Extended Bose–Hubbard model on the triangular bilayer at filling 1/2

Each site of the infinite triangular bilayer (one layer directly above the other) holds any number of bosons, n = b†b. A site has 6 in-plane bonds and 1 interlayer bond.
H = −Σ_in-plane K_ij − 2 Σ_interlayer K_ij + (2/3) Σ_in-plane n_i n_j + (4/3) Σ_interlayer n_i n_j + Σ u_i, with K_ij = b_i†b_j + h.c. and u = 6n(n − 1).
Bound e, the lowest energy per site at mean density ⟨n⟩ = 1/2.

Bounds and percentage ranges are rounded outwards (lower ends down, upper ends up). Gaps and other percentages come from the printed numbers.

Anderson's bound writes H as a sum of overlapping cluster Hamiltonians h, each at least its lowest level. Single bonds need no chemical potential here. Each h conserves N = Σ n, so small N can be diagonalized (levels at or near the minimum are rounded down, to certified floors). For the tail of large N, h is bounded by a sum of one-site floors, since ±K_ij ≤ n_i + n_j, and n_i n_j ≥ 0.
An in-plane bond has h = −K₁₂ + (2/3)n₁n₂ + (1/8)(u₁ + u₂). On |1, 1⟩, |2, 0⟩ (symmetrized) it is [2/3, −2; −2, 3/2]. For N = 0…3 the lowest levels are 0, −1.0001, −0.96, 0.145. For whole n the floor is 0.75n² − 1.75n ≥ 0.6n − 1.7 on each end, so h ≥ 0.6N − 3.4, which is at least −1 from N = 4 on.
An interlayer bond has 2 times the h of an in-plane bond.
So e ≥ 3 × (−1.0001) + 1/2 × (−2.0002) ≥ −4.001.

For the star of bonds around a site, let h be 0.58u + 1.06n at the centre, plus the mean of 0.32u + 1.04n − 3K + 2n n_centre over its 6 in-plane neighbours, plus 0.1u + 0.37n − K + (2/3)n n_centre for its interlayer neighbour. For N = 0…7 the lowest levels are 0, −0.98, −1.352, −1.502, −1.5056, −1.389, −1.164, −0.832, and none is below −0.388 from there to N = 16. For whole n the floor is 3.48n² − 6.42n ≥ n − 3.94 on the centre, 0.32n² − (97/150)n ≥ n − 2.06 on each of 6 tips and 0.6n² − 1.23n ≥ n − 2.06 on one tip, so h ≥ N − 18.36, which is at least −1.36 from N = 17 on. The stars add up to H with u replaced by u + 2.47n, so e ≥ −1.235 − 1.5056 ≥ −2.741.

Trial states bound e from above. The best Gutzwiller product of one-site states that was found has probabilities P(0), P(1), … ≈ 0.547, 0.407, 0.044, 0.002, <0.001, … with |⟨b⟩| = 0.68. From its unrounded amplitudes, on-site energy 0.584, neighbours' interaction 0.667 and hopping −3.655 give e ≤ −2.404. Products of clusters of 2 sites, holding all the interlayer bonds, give −2.443. Those of 4 sites, holding 1/6 of the in-plane bonds and all the interlayer bonds, give −2.453.

In the table, a cluster's bonds first have equal weights within a class, each with its share of its ends. Then each u, n, K_ij and n_i n_j gets its own weight. The chemical potential is optimized for every entry. Sectors up to the listed N (lower for a row's smaller clusters) are certified one by one, on symmetric states, which hold the lowest level by Perron–Frobenius. A star's rim is the bonds among its tips. An asterisk means that the tail's floor is reached, so a higher N could do better. Gaps from the reweighted bounds to −2.453 are relative to T = 3.64, the size of the hopping energy in the cluster product.
clusters | sites | N ≤ | states in the largest sector | e ≥ (equal) | e ≥ (reweighted) | gap | seconds
bonds | 2, 2 | 24 | 13 | −4.001 | −4.001 | 43% | 0.2
triangles + interlayer bonds | 3, 2 | 7 | 8 | −3.365 | −3.278* | 23% | 0.07
two triangles on one bond + interlayer bonds | 4, 2 | 8 | 55 | −3.334 | −3.240 | 22% | 0.1
stars | 8 | 19 | 5636 | −2.745 | −2.741 | 7.9% | 2
stars with their rims | 8 | 19 | 58627 | −2.827 | −2.741 | 7.9% | 36

Once averaged over the lattice's symmetries, a state has the same ⟨n⟩, ⟨u⟩ and ⟨K⟩ throughout each class, and reweighting exploits that. The optimum of the equally weighted stars has these uncertified averages:
part | averages | its best share of the class's u or K
α: 1 site of degree 7 | ⟨n⟩ = 0.50, ⟨u⟩ = 0.53 | 0.58
β: 6 sites of degree 1 | ⟨n⟩ = 0.50, ⟨u⟩ = 0.43 | 0.32
γ: 1 site of degree 1 | ⟨n⟩ = 0.52, ⟨u⟩ = 0.45 | 0.10
6 in-plane bonds α–β | ⟨K⟩ = 0.93 | 1.00
1 interlayer bond α–γ | ⟨K⟩ = 0.97 | 1.00
After reweighting, ⟨u⟩ = 0.48 on sites, ⟨K⟩ = 0.93 on in-plane bonds and ⟨K⟩ = 0.96 on interlayer bonds. Leaving the weights of n or of u unoptimized gives −2.742 or −2.745. With all weights free, also making equivalent sites agree on every P(n) up to n = 4 adds nothing visible. At the reweighted optimum (−2.741) the 8-site cluster has N = 4, and P(n) ≈ 0.539, 0.422, 0.038, 0.001, <0.001, … on a site of degree 7, against 0.545, 0.411, 0.043, 0.001, <0.001, … in the cluster product. Thus −2.741 ≤ e ≤ −2.453, and the Gutzwiller bound is too high by 1.3% to 9.3% of T.

With the hopping scaled by s, using reweighted stars:
s | e ≥ | Gutzwiller e ≤ | its largest |⟨b⟩|
1/4 | −0.145 | 0.080 | 0.58
1/2 | −0.929 | −0.664 | 0.63
3/4 | −1.815 | −1.508 | 0.66
5/4 | −3.689 | −3.330 | 0.68
3/2 | −4.650 | −4.274 | 0.69
2 | −6.597 | −6.195 | 0.70
As e is concave in s, the true hopping energy at s = 1 is at least (−6.597 + 2.453)/1 = −4.144 and at most (−2.453 + 0.145)/0.75 < −3.077.